One proton and three neutrons in the 0g9/2 shell with a Gaussian force: bounds on the lowest T = 1 level

One proton and three neutrons occupy one j = 9/2 orbit, a finite basis of 20 states, as in the simplest model of ⁸⁴Nb on a ⁸⁰Zr core. In MeV,
H = −2 n₀ − 0.98 n₁ − 1.36 n₂ − 1.42 n₃ − 0.5 n₄ − 1.84 n₅ + 0.24 n₆ − 2.48 n₇ + 1.17 n₈ − 4.99 n₉,
where n_J counts the pairs of angular momentum J = 0, …, 9 (isospin 1 for even J, 0 for odd). The pair energies come, scaled and rounded, from an attraction ∝ exp(−r²/μ²) in even partial waves, and a repulsion half as strong in odd ones, with μ = 2 in units of the oscillator length. Bound E, the lowest of the 70 levels with isospin T = 1 and any total spin I.

Bounds are rounded outwards (lower ones down, upper ones up), and the certificate's collected terms down. Gaps and percentages come from the printed numbers.

⟨H⟩ depends only on the mean n_J ≥ 0, so minimizing it under any conditions that every state obeys bounds E from below. There are 4·3/2 = 6 pairs, so E ≥ 6·(−4.99) = −29.94. Written as a sum over pairs, T² fixes Y = n₀ + n₂ + n₄ + n₆ + n₈ at T(T + 1)/2 + 3·4·2/8 = 4. These sum rules give −17.98, at n₀ = 4 and n₉ = 2.

The square of the rank-k multipole operator (k = 1, …, 9) can't be negative. Recoupled into pairs, it is G_k = 4 + 2 Σ R_k(J) n_J ≥ 0, with R_k(J) = −10(−1)^J{9/2 9/2 J; 9/2 9/2 k} (a 6j symbol). The isovector one (k ≥ 1) is G′_k = 12 + 2 (Σ_(J even) − 3 Σ_(J odd)) R_k(J) n_J ≥ 0. The SO(5) quasi-spin Casimir gives n₀ = [(4 − v)(22 − v)/4 + t(t + 1) − 2]/10 at seniority v and reduced isospin t. State counting allows (v, t) = (2, 1), (2, 0) and (4, 1), with n₀ = 1, 4/5 and 0, so n₀ ≤ 1.

Of these 19 inequalities the minimum violates seven. Each step imposes the violated one that raises the bound most. Only the closest runners-up are named, and bounds come from the unrounded minima.
1. G₉ = 4 − (92378 n₀ − 75582 n₁ + 50388 n₂ − 27132 n₃ + 11628 n₄ − 3876 n₅ + 969 n₆ − 171 n₇ + 19 n₈ − n₉)/46189 is −4.00 there. Imposing G₉ ≥ 0 gives E ≥ −15.05, at n₂ ≈ 3.57, n₄ ≈ 0.433 and n₉ = 2. In its place, G′₁ (which was −5.8) would give −15.80, n₀ ≤ 1 would give −16.06 and G₃ (which was −2.8) would give −16.60.
2. G′₁ = 12 − (198 n₀ − 570 n₁ + 174 n₂ − 450 n₃ + 118 n₄ − 234 n₅ + 30 n₆ + 78 n₇ − 90 n₈ + 486 n₉)/99 is −4.6 there. Imposing G′₁ ≥ 0 gives E ≥ −13.84, at n₀ ≈ 0.436, n₁ ≈ 0.464, n₂ ≈ 3.56 and n₉ ≈ 1.54.
3. G₁ = 4 − (198 n₀ + 190 n₁ + 174 n₂ + 150 n₃ + 118 n₄ + 78 n₅ + 30 n₆ − 26 n₇ − 90 n₈ − 162 n₉)/99 is −1.5 there. Imposing G₁ ≥ 0 gives E ≥ −13.36, at n₀ ≈ 1.34, n₁ ≈ 0.358, n₂ ≈ 1.73, n₆ ≈ 0.932 and n₉ ≈ 1.64.
4. Imposing n₀ ≤ 1 gives E ≥ −13.35, at n₀ = 1, n₁ ≈ 0.358, n₂ ≈ 2.36, n₆ ≈ 0.350, n₈ ≈ 0.286 and n₉ ≈ 1.64.
Now all 19 hold. For a certificate, subtract the conditions with rounded multipliers, collect terms, and give all 6 pairs the lowest coefficient:
H ≥ H − 0.463 G₉ − 0.4185 G′₁ − 0.3409 G₁ − 0.03495 (1 − n₀) − 3.973 (Y − 4)
≥ 7.619 − 3.494 n₀ − 3.493 n₁ − 3.494 n₂ − 3.078 n₃ − 3.452 n₄ − 2.600 n₅ − 3.494 n₆ − 2.242 n₇ − 3.494 n₈ − 3.494 n₉
≥ 7.619 − 6·3.494 ≥ −13.35.
Leaving out one group at a time, the linear program falls to −15.05 without the G′_k, to −14.15 without the odd-rank G_k and to −13.36 without seniority, and can spare the even-rank G_k.

Trial states in this sector bound E from above. The best T = 1 vector in 88 determinants (20 ms), with n_J ≈ 0.30, 0.31, 1.54, 0.17, 0.60, 0.02, 0.07, 0.01, 1.49, 1.49, gives E ≤ −9.27. The best vector's excess of 4.08 MeV over −13.35 comes from the certificate's terms (multiplier times value in the unrounded state), led by 0.4185·4.59 for G′₁ (47%), 0.463·2.19 for G₉ (25%) and 0.3409·2.91 for G₁ (24%).

For O of the form a†a†a† (T1) or a†a†a (T2), the three-body terms of O†O + OO† ≥ 0 cancel, which leaves 49 matrix conditions on the n_J, of size ≤ 10. Step 4 violates ten, above all T2 at rank 9/2 and isospin 1/2. That one implies −50 n₀ + 208 n₁ − 29 n₂ + 142 n₃ + 6 n₄ + 73 n₅ + 29 n₆ + 21 n₇ + 48 n₈ − 22 n₉ ≥ 0, where step 4 has −56, and this cut alone gives −12.28. With all 49, a minimum (uncertified) has n_J ≈ 1.00, 0.42, 1.71, 0.12, 0.00, 0.00, 1.21, 0.00, 0.08, 1.47.
conditions | E ≥ | gap | time
sum rules | −17.98 | 211% | <1 ms
linear program | −13.35 | 99% | 2 ms
+ T1 | −13.35 | 99% | 30 ms
+ T2 | −11.84 | 62% | 80 ms
Gaps to the upper bound are shares of the 4.13 MeV of binding below −5.14, the mean energy of all T = 1 states. So −11.84 ≤ E ≤ −9.27 MeV, with the lower bound from the T2 row, whose own certificate isn't printed.

At fixed I, Σ J(J + 1) n_J is fixed too, and each spin gets its own two lower bounds and upper bound. Here are eight of them.
I | levels | linear program | + T1, T2 | E ≤
1 | 4 | −13.31 | −11.78 | −8.66
2 | 4 | −13.26 | −11.83 | −8.71
3 | 7 | −13.13 | −11.76 | −8.42
4 | 6 | −13.07 | −11.66 | −8.44
5 | 8 | −12.82 | −11.53 | −8.12
6 | 7 | −12.69 | −11.35 | −8.54
7 | 8 | −12.37 | −11.14 | −8.30
8 | 6 | −12.17 | −10.89 | −9.27
The lowest T = 1 level lies at or below −9.27. Run on all 15 possible spins, listed or not, the linear program leaves I ≤ 12 for it, the least bound among the rest being −8.68 at I = 13. Adding T1 and T2 excludes no more. The least of all the spins' bounds, at I = 2, sharpens the result to E ≥ −11.83 MeV.